Density-matrix bounds for HMgSeH as the Mg–H1 bond stretches, (8e, 8o)

The model geometry is planar Cs, with these bond lengths in Å: Mg–Se 2.44; Mg–H1 1.69; Se–H2 1.46. Angles: Se–Mg–H1 180°, H2–Se–Mg 90°. From there Mg–H1 is set to r = 1.4, 1.69, 2, 2.5, 2.9, 3.4 and 4.2 Å, the pieces moving rigidly. At each point H is the Coulomb Hamiltonian of 8 electrons in the 8 natural orbitals of a ¹A′ CASSCF/cc-pVDZ solution, with 20 inner orbitals (15 a′, 5 a″) kept full. This finite model is defined by its integrals in double precision, and its lower bounds say nothing about the continuum.

Orbitals at 1.69 Å (Cs labels; main atomic weights; outer means beyond the valence shells):
1 (a″): Se 4pπ
2 (a′): σ(Mg–Se); Se 4p 69%, Mg 3s 12%
3 (a′): σ(Se–H2); Se 4p 58%, H2 1s 29%
4 (a′): σ(Mg–H1); H1 1s 65%, Mg 3s 14%
5 (a′): σ*(Mg–Se, Mg–H, Se–H); Mg 3s 38%, H1 1s 19%, Se 4p 18%
6 (a′): σ*(Se–H2); H2 1s 31%, Se 4p 28%, Mg 3p 14%
7 (a″): outer Se d
8 (a′): outer

E(r) is H's lowest singlet eigenvalue, in millihartree (mEh) from −2600.616 hartree. The correlation energy will mean its depth below the restricted Hartree–Fock solution of H that is reached from Φ, the closed-shell determinant of these orbitals with most weight in that state. How do the lower bounds hold up along this path, and do MP2 or coupled cluster fall below them?

Energy bounds are rounded outwards (lower ones down, upper ones up), and MP2, CCSD and CCSD(T) energies towards E. The bounds' gaps, and the percentages that follow, come from the printed numbers.

⟨H⟩ is linear in the one- and two-electron density matrices (the moments), so its minimum under conditions that every state obeys is a lower bound, here certified in interval arithmetic. The minimizing moments are called the optimum. With annihilators a, occupations n = a†a and their total N, ⟨B†B⟩ ≥ 0 for any linear combination B of monomials aa (D), a†a† (Q) or a†a (G). For aaa (T1) or a†aa (T2), the three-electron terms cancel in ⟨B†B + BB†⟩ ≥ 0. The moments are spin-invariant, and obey the sum rules ⟨X(N − 8)⟩ = ⟨XS_z⟩ = 0 for X = 1 or a†a.

Full CI gives the trial state Ψ (¹A′), which is numerically exact, so the gaps below are the lower bounds' own slack.
r | natural occupations | weight of Φ | correlation energy | E ≤
1.4 Å | 1.98 1.98 1.97 1.97 0.03 0.03 0.02 0.02 | 0.95 | 58.6 | −34.693
1.69 Å | 1.98 1.98 1.97 1.97 0.04 0.03 0.02 0.02 | 0.95 | 60.2 | −59.753
2 Å | 1.98 1.98 1.97 1.95 0.05 0.03 0.02 0.02 | 0.94 | 64.4 | −51.688
2.5 Å | 1.98 1.98 1.97 1.88 0.12 0.03 0.02 0.02 | 0.91 | 75.9 | −20.065
2.9 Å | 1.98 1.98 1.97 1.78 0.22 0.03 0.02 0.02 | 0.86 | 90.0 | 3.087
3.4 Å | 1.98 1.98 1.97 1.58 0.42 0.03 0.02 0.02 | 0.76 | 114 | 21.990
4.2 Å | 1.98 1.98 1.97 1.27 0.73 0.03 0.02 0.02 | 0.61 | 158 | 33.239

Lower bounds, with each gap as a share of the correlation energy:
r | DQ | DQG | DQG+T1 | DQG+T1+T2
1.4 Å | −182.8 (253%) | −39.56 (8.3%) | −35.603 (1.6%) | −34.752 (0.10%)
1.69 Å | −214.3 (257%) | −64.75 (8.3%) | −60.726 (1.6%) | −59.815 (0.10%)
2 Å | −218.6 (259%) | −56.85 (8.0%) | −52.745 (1.6%) | −51.754 (0.10%)
2.5 Å | −274 (335%) | −25.60 (7.3%) | −21.299 (1.6%) | −20.139 (0.097%)
2.9 Å | −288 (323%) | −2.78 (6.5%) | 1.679 (1.6%) | 3.005 (0.091%)
3.4 Å | −285 (269%) | 15.80 (5.4%) | 20.401 (1.4%) | 21.900 (0.079%)
4.2 Å | −266 (189%) | 26.93 (4.0%) | 31.556 (1.1%) | 33.152 (0.055%)
mean seconds | 0.1 | 0.2 | 0.5 | 4.1

Next is the DQG optimum, uncertified. An eigenvalue is the least value of a condition's mean square over B with coefficients of norm 1 (– if above −10⁻⁵).
r | DQG gap | largest difference from Ψ's occupations | T1 eigenvalue | T2 eigenvalue | gap closed by T1
1.4 Å | 4.867 | 0.0042 | −0.0050 | −0.0079 | 81%
1.69 Å | 4.997 | 0.0044 | −0.0052 | −0.0080 | 81%
2 Å | 5.162 | 0.0047 | −0.0056 | −0.0082 | 80%
2.5 Å | 5.535 | 0.0053 | −0.0062 | −0.0097 | 78%
2.9 Å | 5.867 | 0.0059 | −0.0063 | −0.0096 | 76%
3.4 Å | 6.19 | 0.0064 | −0.0065 | −0.0097 | 74%
4.2 Å | 6.309 | 0.0066 | −0.0067 | −0.011 | 73%

At 1.69 Å, Ψ has the leading weights |22220000⟩ 0.950, |22202000⟩ 0.0063, |22201100⟩ 0.0049 (digits are occupations of that point's natural orbitals, in order). The DQG optimum violates T2, for example on orbitals 1 [Se 4pπ], 2 [σ(Mg–Se)], 6 [σ*(Se–H2)], 7 [outer Se d] and 8 [outer]. Take B₁ = a†₂↓a₆↑a₁↑, B₂ = a†₂↓a₈↑a₁↑ and B₃ = a†₁↓a₇↑a₁↑ (braces are anticommutators).
rounded mean of | Ψ | DQG
{B₁†, B₁} = n₁↑(1−n₂↓)n₆↑ + (1−n₁↑)n₂↓(1−n₆↑) = n₂↓ − n₁↑n₂↓ + n₁↑n₆↑ − n₂↓n₆↑ | 0.0079 | 0.0056
{B₂†, B₂} = n₁↑(1−n₂↓)n₈↑ + (1−n₁↑)n₂↓(1−n₈↑) | 0.0060 | 0.0040
{B₃†, B₃} = n₁↑(1−n₁↓)n₇↑ + (1−n₁↑)n₁↓(1−n₇↑) | 0.0011 | 0.0008
{B₁†, B₂} = [n₁↑(1−n₂↓) − (1−n₁↑)n₂↓]a†₆↑a₈↑ = (n₁↑ − n₂↓)a†₆↑a₈↑ | 0.0014 | 0.0035
{B₁†, B₃} = −[n₁↑ + (1−n₁↑)]a†₁↓a†₆↑a₇↑a₂↓ = −a†₁↓a†₆↑a₇↑a₂↓ | 0.0009 | 0.0021
{B₂†, B₃} = −[n₁↑ + (1−n₁↑)]a†₁↓a†₈↑a₇↑a₂↓ = −a†₁↓a†₈↑a₇↑a₂↓ | −0.0008 | −0.0011
For B = B₁ − B₂ − B₃, the last column gives ⟨B†B + BB†⟩ = 0.0056 + 0.0040 + 0.0008 − 2×0.0035 − 2×0.0021 − 2×0.0011 = −0.0030, against 0.0088 in Ψ. Alone, this 3×3 block gives E ≥ −64.71, closing 0.8% of the gap.

That optimum also violates T1, for example on orbitals 1 [Se 4pπ], 6 [σ*(Se–H2)], 7 [outer Se d] and 8 [outer]. Take B₁ = a₇↑a₆↓a₁↑ and B₂ = a₈↓a₇↑a₁↑.
rounded mean of | Ψ | DQG
{B₁†, B₁} = n₁↑n₆↓n₇↑ + (1−n₁↑)(1−n₆↓)(1−n₇↑) = 1 − n₁↑ − n₆↓ − n₇↑ + n₁↑n₆↓ + n₁↑n₇↑ + n₆↓n₇↑ | 0.0022 | 0.0014
{B₂†, B₂} = n₁↑n₇↑n₈↓ + (1−n₁↑)(1−n₇↑)(1−n₈↓) | 0.0014 | −0.0001
{B₁†, B₂} = −[n₁↑n₇↑ − (1−n₁↑)(1−n₇↑)]a†₆↓a₈↓ = (1 − n₁↑ − n₇↑)a†₆↓a₈↓ | −0.0006 | −0.0016
The last column's −0.0001 for B₂ is already impossible, and the cross term makes it worse. For B = B₁ + B₂, ⟨B†B + BB†⟩ = 0.0014 − 0.0001 − 2×0.0016 = −0.0019, against 0.0024 in Ψ. Alone, this 2×2 block gives E ≥ −64.72, closing 0.6% of the gap.

At 4.2 Å, where the DQG gap is largest in mEh, Ψ has the leading weights |22220000⟩ 0.614, |22202000⟩ 0.352, |22020200⟩ 0.0064. The DQG optimum violates T1, for example on orbitals 2 [σ(Mg–Se)], 3 [σ(Se–H2)] and 6 [σ*(Se–H2)]. For B = a₆↓a₃↑a₂↑, {B†, B} = n₂↑n₃↑n₆↓ + (1−n₂↑)(1−n₃↑)(1−n₆↓) = 1 − n₂↑ − n₃↑ − n₆↓ + n₂↑n₃↑ + n₂↑n₆↓ + n₃↑n₆↓ has the mean 0.0016 in Ψ, but −0.0018 in that optimum. Alone, this inequality gives E ≥ 27.05, closing 1.9% of the gap.

That optimum also violates T2, for example on orbitals 1 [Se 4pπ], 2 [σ(Mg–Se)], 6 [σ*(Se–H2)] and 7 [outer Se d]. Take B₁ = a†₆↓a₇↑a₂↑ and B₂ = a†₆↓a₆↑a₁↑.
rounded mean of | Ψ | DQG
{B₁†, B₁} = n₂↑(1−n₆↓)n₇↑ + (1−n₂↑)n₆↓(1−n₇↑) = n₆↓ − n₂↑n₆↓ + n₂↑n₇↑ − n₆↓n₇↑ | 0.0080 | 0.0080
{B₂†, B₂} = n₁↑n₆↑(1−n₆↓) + (1−n₁↑)(1−n₆↑)n₆↓ | 0.0025 | 0.0011
{B₁†, B₂} = [(1−n₆↓) + n₆↓]a†₂↑a†₇↑a₆↑a₁↑ = a†₂↑a†₇↑a₆↑a₁↑ | 0.0034 | 0.0053
In the last column the cross term's size exceeds the Cauchy–Schwarz limit √(0.0080×0.0011) = 0.0030. For B = B₁ − 2B₂, ⟨B†B + BB†⟩ = 0.0080 + 4×0.0011 − 4×0.0053 = −0.0088, against 0.0044 in Ψ. Alone, this 2×2 block gives E ≥ 27.05, closing 1.9% of the gap.

MP2, CCSD (iterated from the CISD amplitudes) and CCSD(T) are floating-point values for the same H, on the restricted Hartree–Fock solution that Φ relaxes to. A value below a lower bound is marked with the first rung that shows it. Unmarked values lie above E.
r | HOMO–LUMO gap (hartree) | MP2 | CCSD | CCSD(T)
1.4 Å | 0.65 | −18.8 | −34.593 | −34.632
1.69 Å | 0.64 | −43.0 | −59.645 | −59.689
2 Å | 0.60 | −32.6 | −51.564 | −51.619
2.5 Å | 0.47 | 5.7 | −19.888 | −19.985
2.9 Å | 0.37 | 37.0 | 3.34 | 3.173
3.4 Å | 0.28 | 69.4 | 22.42 | 22.042
4.2 Å | 0.19 | 97.7 | 33.94 | 33.02 < DQG+T1+T2
CCSD(T) is below this H's exact energy at 4.2 Å, by at least 33.152 − 33.02 = 0.132 mEh (0.084% of the correlation energy).

One point's lower bound and another's upper bound enclose E(4.2 Å) − E(1.69 Å), which the trial energies put at 92.992.
conditions | at least | at most | width over that
DQG | 26.93 − (−59.753) = 86.683 | 33.239 − (−64.75) = 97.989 | 12%
DQG+T1 | 31.556 − (−59.753) = 91.309 | 33.239 − (−60.726) = 93.965 | 2.9%
DQG+T1+T2 | 33.152 − (−59.753) = 92.905 | 33.239 − (−59.815) = 93.054 | 0.16%
DQG proves that 1.69 Å is the lowest of these points in this orbital space, whereas DQ cannot rule out 1.4 Å, 2 Å, 2.5 Å, 2.9 Å, 3.4 Å or 4.2 Å.